Bounds on ground-state correlations in the Hubbard model on the NbO net at n = 1

Spin-½ electrons move on an infinite three-dimensional lattice with sites A, B and C in each cell. Each cell's bonds, with the far end's cell offset in brackets, are B–A(1,0,0), C–A(1,0,0), A–B(0,1,0), C–B(0,1,0), A–C(0,0,1), B–C(0,0,1). Each site has four bonds.

  H = −Σ_bonds t T_ij + Σ_sites (U/2) q_i²,

with T_ij = Σ_σ (c†_iσ c_jσ + h.c.) and q_i = n_i − 1. Here t = 1 and U = 6. There is n = 1 electron per site, and e is the ground-state energy per site. What can be proved about ⟨q(A000)²⟩ and ⟨S(A000)·S(C001)⟩, with S_i the spin at i, and about other local means, in any ground state averaged over the translations and point symmetries of H? Sites are named by position, so B100 is site B of cell (1,0,0).

Bounds and proved ranges are rounded outwards (lower ends down, upper ends up). Percentages and ratios come from the printed numbers.

Averaging also over spin rotations and the particle–hole symmetry changes none of the means bounded here. The state's expectation values (moments) have the given density, and obey four more kinds of constraint. Minimizing and maximizing a mean over all symmetric moments that do so is a semidefinite program, whose dual certifies the range.

Positivity: ⟨O†O⟩ ≥ 0 for every O on one bond, and for all linear combinations of the following. Operators are taken from windows: those of radius 0 to 2, counted in bonds, around the sites A000 B000 C001 hold 3, 11 and 33 sites. The largest supplies c_i; b_i. That of radius 1 supplies S_i; {n_i, n_i²}; c_i c_i; c†_i c_j; c_i c_j; q_i c_j; S_i c_j; c†_i c_j c_j; S_i S_j; S_i c_l. Here a pair i, j is a bond; l is two bonds from i; b_iσ = (2n_i,−σ − 1)c_iσ. Adjoints and all spin components are included. Positivity is also imposed for all O on the sites A000 B000 C001 B011. These involve 849 moments and give e ≥ −0.821.

Energy: a ground state lies below every trial state. Uncorrelated sites, filled at random so as to minimize just the on-site terms, have energy 0. A Hartree–Fock state in a doubled cell (local spins up to 0.40, hardly any net spin) gives e ≤ −0.613. Separate rods holding 13/18 of the bonds, in matrix-product states of bond dimension 50, give e ≤ −0.492. So the moments' energy is held below −0.613.

Stationarity: ⟨[H, O]⟩ = 0 for every number-conserving O. A search among O of low degree gave twelve independent equations with no new moments, raising the bound to −0.818. An example follows. We write P_ij = c†_i↑ c†_i↓ c_j↓ c_j↑ + h.c., X_ij = Σ_σ (c†_iσ c_jσ + h.c.)(n_i,−σ − ½), Y_ij = Σ_σ (c†_iσ c_jσ + h.c.)(n_i,−σ − n_j,−σ)², S_ij = ½ c†_i σ c_j + h.c. (σ being the Pauli matrices) and R_kij = c†_k↑ c†_k↓ (c_i↓ c_j↑ + c_j↓ c_i↑) + h.c.
O = Σ_σ (n_i,−σ − ½) c†_iσ c_jσ − h.c., with i = A100, j = B000, gives after merging equivalent terms
  −1 + 2⟨q(B000)²⟩ + 2⟨X(B000,C000)⟩ − ⟨q(B000) q(A100)⟩ + 4⟨S(B000)·S(A100)⟩ + 2⟨P(B000,A100)⟩ + 3⟨Y(B000,A100)⟩ + ⟨X(B000,B110)⟩ − ⟨q(A100) T(B000,C000)⟩ + 4⟨S(A100)·S(B000,C000)⟩ + 2⟨R(A100,B000,C000)⟩ − 0.5⟨q(A100) T(B000,B110)⟩ + 2⟨S(A100)·S(B000,B110)⟩ + ⟨R(A100,B000,B110)⟩ = 0.
Without stationarity, the moments found at the lowest and highest ⟨q(A000)²⟩ make it −1.40 and 1.28.

Stability: the state is a ground state of H − μN for some chemical potential μ, so ⟨O†[H − μN, O]⟩ ≥ 0. This is imposed for linear combinations of one-site operators from the window of radius 1. Particle–hole symmetry allows μ = 0, so they may add or remove particles. For Hermitian O it is the sum rule ⟨[O, [H, O]]⟩ ≥ 0:
  O = q(A000) gives 4⟨T(A000,C001)⟩ ≥ 0.

The table has the proved ranges as constraints are added, and then as some are weakened again.
constraints | ⟨q(A000)²⟩ | ⟨S(A000)·S(C001)⟩ | seconds
single bonds and energy | 0.006 to 0.821 | −0.746 to 0.097 | <0.1
positivity and energy | 0.058 to 0.392 | −0.324 to 0.003 | 8
+ stationarity | 0.116 to 0.362 | −0.303 to 0.003 | 7
+ stability | 0.116 to 0.361 | −0.303 to 0.003 | 8
no energy ceiling | 0.000 to 0.383 | −0.316 to 0.250 | 6
no energy ceiling and no stability | 0.000 to 1.000 | −0.317 to 0.250 | 5
For ⟨q(A000)²⟩, stationarity narrows the range by 26%. With no ceiling it is 1.6 times as wide, and there stability cuts 62% of the range. For ⟨S(A000)·S(C001)⟩, stationarity narrows the range by 6.4%. With no ceiling it is 1.8 times as wide.

With all constraints, the proved ranges are these, beside uncertified values.
mean | bonds apart | proved range | best trial state
⟨q(A000)²⟩ | 0 | 0.116 to 0.361 | 0.178
⟨T(A000,C001)⟩ | 1 | 0.481 to 0.848 | 0.573
⟨S(A000)·S(C001)⟩ | 1 | −0.303 to 0.003 | −0.192
⟨S(A000)·S(B000)⟩ | 2 | −0.205 to 0.202 | 0.161
⟨S(A000)·S(A101)⟩ | 2 | −0.349 to 0.209 | 0.161
⟨q(A000) q(C001)⟩ | 1 | −0.120 to 0.030 | −0.041
⟨q(A000) q(A101)⟩ | 2 | −0.145 to 0.138 | −0.001
⟨q(A000) q(B000)⟩ | 2 | −0.082 to 0.111 | −0.001
⟨P(A000,C001)⟩ | 1 | −0.015 to 0.095 | 0.041

The sign of the spin correlation is left open for ⟨S(A000)·S(C001)⟩, ⟨S(A000)·S(B000)⟩ and ⟨S(A000)·S(A101)⟩. The energy itself is known to 33% of the 0.613 gained over the uncorrelated sites: −0.818 ≤ e ≤ −0.613.